Closed-walk bounds for the Γ-matrix Kitaev model on a four-coordinated tetragonal net, K = (3, 1, 2)

Spins 3/2, each with five anticommuting Hermitian matrices Γ that square to 1, sit on an infinite four-coordinated tetragonal net. Its 3D cell has four sites (A1 to A4), and A1(1,0,0) is A1 shifted by (1,0,0) cells. Each cell's eight bonds form three symmetry classes:
class 1, K₁ = 3: A1–A1(1,0,0), A2–A2(0,1,0), A3–A3(0,1,0), A4–A4(1,0,0) (making chains)
class 2, K₂ = 1: A1–A4, A2–A3 (making dimers)
class 3, K₃ = 2: A1–A2, A3–A4(0,0,1) (making dimers)
A site uses a different Γ for each of its bonds in H = Σ K ΓᵢΓⱼ. Bound the ground-state energy per site, e, without assuming a flux sector.

Bounds are rounded outwards (lower ones down, upper ones up), and any percentage after “over” down. Gaps come from the printed bounds.

Kitaev's mapping turns H into free Majorana fermions with conserved bond signs uᵢⱼ = −uⱼᵢ = ±1. For the best signs, e = −⟨|ε|⟩/2, averaged over the eigenvalues ε of Mᵢⱼ = iKuᵢⱼ. Row sums show |ε| ≤ 9. The moments μₙ = ⟨εⁿ⟩ count closed walks, and odd loops cancel against their reverses. Let w₁, w₂, w₃, w₄, w₅ be the mean product of iu around these loops, from −1 (π flux) to 1:
w₁: A1–A4–A4(1,0,0)–A1(1,0,0), two squares a cell
w₂: A1–A4–A4(1,0,0)–A4(2,0,0)–A1(2,0,0)–A1(1,0,0), two hexagons a cell
w₃: A1–A2–A2(0,1,0)–A1(0,1,0)–A1(1,1,0)–A2(1,1,0)–A2(1,0,0)–A1(1,0,0), two octagons a cell
w₄: A1–A4–A4(1,0,0)–A4(2,0,0)–A4(3,0,0)–A1(3,0,0)–A1(2,0,0)–A1(1,0,0), two octagons a cell
w₅: A1–A2–A3–A4(0,0,1)–A4(1,0,1)–A3(1,0,0)–A2(1,0,0)–A1(1,0,0), two octagons a cell
With ΣK² = 23 at A1,
  μ₂ = 23
  μ₄ = 879 + 36w₁
  μ₆ = 39179 + 3888w₁ + 486w₂
  μ₈ = 1888483 + 315072w₁ + 65448w₂ + 10368w₃ + 5832w₄ + 1152w₅

Cauchy–Schwarz gives e ≥ −√μ₂/2 ≥ −2.3980. An even polynomial that touches t = |ε| from above at 3 and 7 uses more:
  53361 + 9223t² − 137t⁴ + t⁶ − 42000t = (t − 3)²(t − 7)²(121 + 20t + t²) ≥ 0.
Averaging gives 42000⟨|ε|⟩ ≤ 184246 − 1044w₁ + 486w₂, which is at most 185776, at w₁ = −1 and w₂ = 1. So e ≥ −11611/5250 > −2.2117.

For a trial sector, take u = 1 along each bond as listed, but −1 on A2–A2(0,1,0), A4–A4(1,0,0), A3(0,1,0)–A3(0,2,0) and A4(0,1,0)–A4(1,1,0), repeated by (1,1,0), (1,−1,0) and (0,0,1). Then w₁ = −1, w₂ = 1, w₃ = −1, w₄ = −1 and w₅ = −1, and this sector has μ₄ = 843 and μ₆ = 35777. Hölder's inequality gives e ≤ −√(μ₂³/μ₄)/2 ≤ −1.8995, and polynomials under |ε| of degree 8, 12 and 32 give −2.0718, −2.1199 and −2.1671. An uncertified band sum is −2.1691.

Any even polynomial above |ε| on [0, 9] bounds e from below once every loop is given its worst flux. A linear program picks one of each degree, and Sturm's theorem checks it. The last two columns describe the uncertified optimum, and like the gap they use the loop relations.
degree | loop types | e ≥ | with loop relations | relative gap to −2.1671 | touches at t | w₁, w₂, w₃, w₄
2 | 0 | −2.3980 | −2.3980 | 11% | 4.8 | –
4 | 1 | −2.3020 | −2.3020 | 6.2% | 4.2, 9.0 | −1
6 | 2 | −2.2086 | −2.2086 | 1.9% | 2.8, 6.6 | −1, 1
8 | 5 | −2.1984 | −2.1984 | 1.4% | 2.6, 6.4, 9.0 | −1, 1, −1, −1
10 | 15 | −2.1838 | −2.1818 | 0.68% | 2.2, 5.2, 7.0 | −1, 1, −1, −1
12 | 52 | −2.1831 | −2.1786 | 0.53% | 2.0, 4.9, 6.9, 9.0 | −1, 1, −1, −1
14 | 208 | −2.1831 | −2.1735 | 0.30% | 1.8, 4.2, 6.3, 7.3 | −1, 1, −1, −1
The 6662 loop relations at degree 14 are among the linear inequalities that follow when two loops' signs fix that of a third.

The best lower bound is the table's entry for degree 14 with loop relations, from a separate polynomial that isn't printed. So −2.1735 ≤ e ≤ −2.1671. At degree 14 with the loop relations, w₁ ≥ −0.61 would force e ≥ −2.1670, so over 80% of those squares have π flux; and w₂ ≤ 0.57 would force e ≥ −2.1668, so over 78% of those hexagons have zero flux; and w₃ ≥ 0.61 would force e ≥ −2.1669, so over 19% of those octagons have π flux. The 0.0064 between the bounds is too wide for this energy argument to fix the sign of w₃. Only w₁, w₂ and w₃ were tested in this way.